Bounds on the magnetization of the Hubbard model on a chain with four-rings and five sites per cell at n = 1

Spin-½ electrons move on an infinite one-dimensional lattice with sites A, B, C, D and E in each cell. Each cell's bonds, with the far end's cell offset in brackets, are of four types:
  α: A–B, A–C(1)
  β: B–D, C–D
  γ: B–E, C–E
  δ: B–E(1), E–C(1)
Coordination numbers are 2 for A and D, and 4 for B, C and E.

  H = −Σ_bonds t T_ij + Σ_sites (U/2) q_i²,

with T_ij = Σ_σ (c†_iσ c_jσ + h.c.) and q_i = n_i − 1. Here t = 1 and U = 2. There is n = 1 electron per site. Let m be twice the total Sᶻ per site, and e(m) the lowest energy per site at that m. How large can m be in a ground state, with and without a field term −b m?

Bounds are rounded outwards (lower ones down, upper ones up), and the lines' intercepts down; a tiny safety margin can shift even round values. Percentages come from the printed numbers, and the percentage of saturation is rounded up.

Lower bounds come from Anderson's argument. In a symmetry-averaged state equivalent terms have equal means, so one cell of H − 2bSᶻ has the same mean as any cluster operator h with the same total coefficient for each type of term. That mean is at least the lowest level of h over all particle numbers, or the sum of these if several clusters share h. The equivalent sites are B ~ C. The coefficients are optimized on the sites A0 B0 E0 C1 (I) and B0 C0 D0 E0 (II), and then on A0 B0 C0 D0 E0 C1 E1, there with T_ij and S_i·S_j allowed on further pairs (S_i the spin at i), in 3 s a point. Sites are named by position, so B1 is site B of cell 1. Upper bounds are from matrix-product states of bond dimension up to 56. The gap between the two is given relative to the energy 0.970 that the lowest trial state gains over uncorrelated sites, filled at random so as to minimize just the on-site terms. These have energy 0.

At m = 1/5, with sites numbered from 1 as listed, the coefficients on four sites, at b = 0.07, round to
  h on I = −0.7 T_12 − 1.3 T_14 − T_23 − 2 T_34 + q_1² − 0.14 q_2² + 1.98 q_4² + 1.07 q_3² − 0.14 Sᶻ_1 − 0.26 Sᶻ_4 − 0.18 Sᶻ_3.
  h on II = −2(T_13 + T_23)/2 − (T_14 + T_24)/2 + 0.16(q_1² + q_2²)/2 + q_3² − 0.07 q_4² − 0.02(Sᶻ_1 + Sᶻ_2)/2 − 0.14 Sᶻ_3 + 0.04 Sᶻ_4.
With 0, 1, 2, … electrons the lowest levels are about 3.91, −0.29, −3.32, −4.028, −4.030, −4.028, −3.32, −0.29, 3.91 on I; 1.09, −1.06, −2.656, −2.703, −2.704, −2.703, −2.656, −1.06, 1.09 on II. The proved minima give e ≥ [−4.0300 − 2.7041 + 0.07]/5 ≥ −1.333. A separate certificate, not shown, has less rounded coefficients, and its own minima over all particle numbers give −1.332.

At m = 13/15, the coefficients on four sites, at b = 2.79, round to
  h on I = −0.3 T_12 − 1.7 T_14 − 0.21 T_23 − 2 T_34 + q_1² − 0.2 q_2² + 1.27 q_4² + 0.56 q_3² − 5.58 Sᶻ_1 − 0.67 Sᶻ_2 − 5.3 Sᶻ_4 − 3.09 Sᶻ_3.
  h on II = −2(T_13 + T_23)/2 − 1.79(T_14 + T_24)/2 + 0.93(q_1² + q_2²)/2 + q_3² + 0.44 q_4² − 5.19(Sᶻ_1 + Sᶻ_2)/2 − 5.58 Sᶻ_3 − 2.49 Sᶻ_4.
The levels are about 2.63, −3.52, −6.68, −7.319, −7.320, −7.319, −6.68, −3.52, 2.63 on I; 2.37, −2.27, −4.71, −6.47, −6.631, −6.47, −4.71, −2.27, 2.37 on II. The proved minima give e ≥ [−7.3201 − 6.6306 + 2.79 × 13/3]/5 ≥ −0.373. A separate certificate with less rounded coefficients gives −0.372.

The table's other lower bounds, including all those on 7 sites, come from separate certificates that are not shown. Unless stated otherwise, what follows uses the better lower bound in each row. Full polarization is m = 1. Each certificate holds at every m, as a line of slope b below e(m).
m | lower bound, 4 sites | lower bound, 7 sites | upper bound | gap | the better bound's line
0 | −1.339 | −1.087 | −0.959 | 13% | −1.087
1/5 | −1.332 | −1.086 | −0.970 | 12% | −1.09 + 0.016m
2/5 | −1.302 | −1.002 | −0.899 | 11% | −1.303 + 0.751m
3/5 | −1.116 | −0.838 | −0.745 | 9.6% | −1.372 + 0.89m
4/5 | −0.558 | −0.534 | −0.470 | 6.6% | −2.666 + 2.665m
13/15 | −0.372 | −0.356 | −0.327 | 3.0% | −2.666 + 2.665m
The fully polarized state is a single product state, with e(1) = 0 exactly.

Without a field, no line may lie above a trial energy at the ground state's m. Here the state with m = 1/5 reaches −0.970, so m ≤ (−0.970 + 1.303)/0.751 ≤ 0.45. That is 45% of saturation at most. The lattice is bipartite and half filled, so Lieb's theorem gives finite periodic samples a ground state with m up to 1/5, from sublattices of 2 and 3 sites per cell. By convexity and spin reversal e(0) is the minimum, so full polarization costs at least 0.000 + 0.970 = 0.97 and at most 0.000 + 1.087 = 1.087 per site. To beat the state with m = 13/15, saturation needs b ≥ (0.000 + 0.327)/(2/15) ≥ 2.452.

In a field, m minimizes e − bm. A line a + sm and a trial value Φ of e − bm then require a + (s − b)m ≤ Φ.
  At b = 0.5 the state with m = 2/5 reaches −1.099, so m ≥ (−1.099 + 1.087)/(0 − 0.5) ≥ 0.02 and m ≤ (−1.099 + 1.372)/(0.89 − 0.5) ≤ 0.70.
  At b = 1.1 the state with m = 3/5 reaches −1.405, so m ≥ (−1.405 + 1.303)/(0.751 − 1.1) ≥ 0.29 and m ≤ (−1.405 + 2.666)/(2.665 − 1.1) ≤ 0.81.
  At b = 1.6 the state with m = 4/5 reaches −1.750, so m ≥ (−1.750 + 1.372)/(0.89 − 1.6) ≥ 0.53 and m ≤ (−1.750 + 2.666)/(2.665 − 1.6) ≤ 0.87.
  At b = 2.1 the state with m = 4/5 reaches −2.150, so m ≥ (−2.150 + 1.372)/(0.89 − 2.1) ≥ 0.64 and m ≤ (−2.150 + 2.666)/(2.665 − 2.1) ≤ 0.92.

Convexity also brackets the field that holds a given m between chords (lower limits under 0.01 are left out):
  m = 1/5: b ≤ (−0.745 + 1.086)/0.4 ≤ 0.86
  m = 2/5: b ≤ (−0.745 + 1.002)/0.2 ≤ 1.29
  m = 3/5: b ≥ (−0.838 + 0.970)/0.4 ≥ 0.33 and b ≤ (−0.470 + 0.838)/0.2 ≤ 1.84
  m = 4/5: b ≥ (−0.534 + 0.745)/0.2 ≥ 1.05 and b ≤ (0.000 + 0.534)/0.2 ≤ 2.67
  m = 13/15: b ≥ (−0.356 + 0.470)/(1/15) ≥ 1.71 and b ≤ (0.000 + 0.356)/(2/15) ≤ 2.67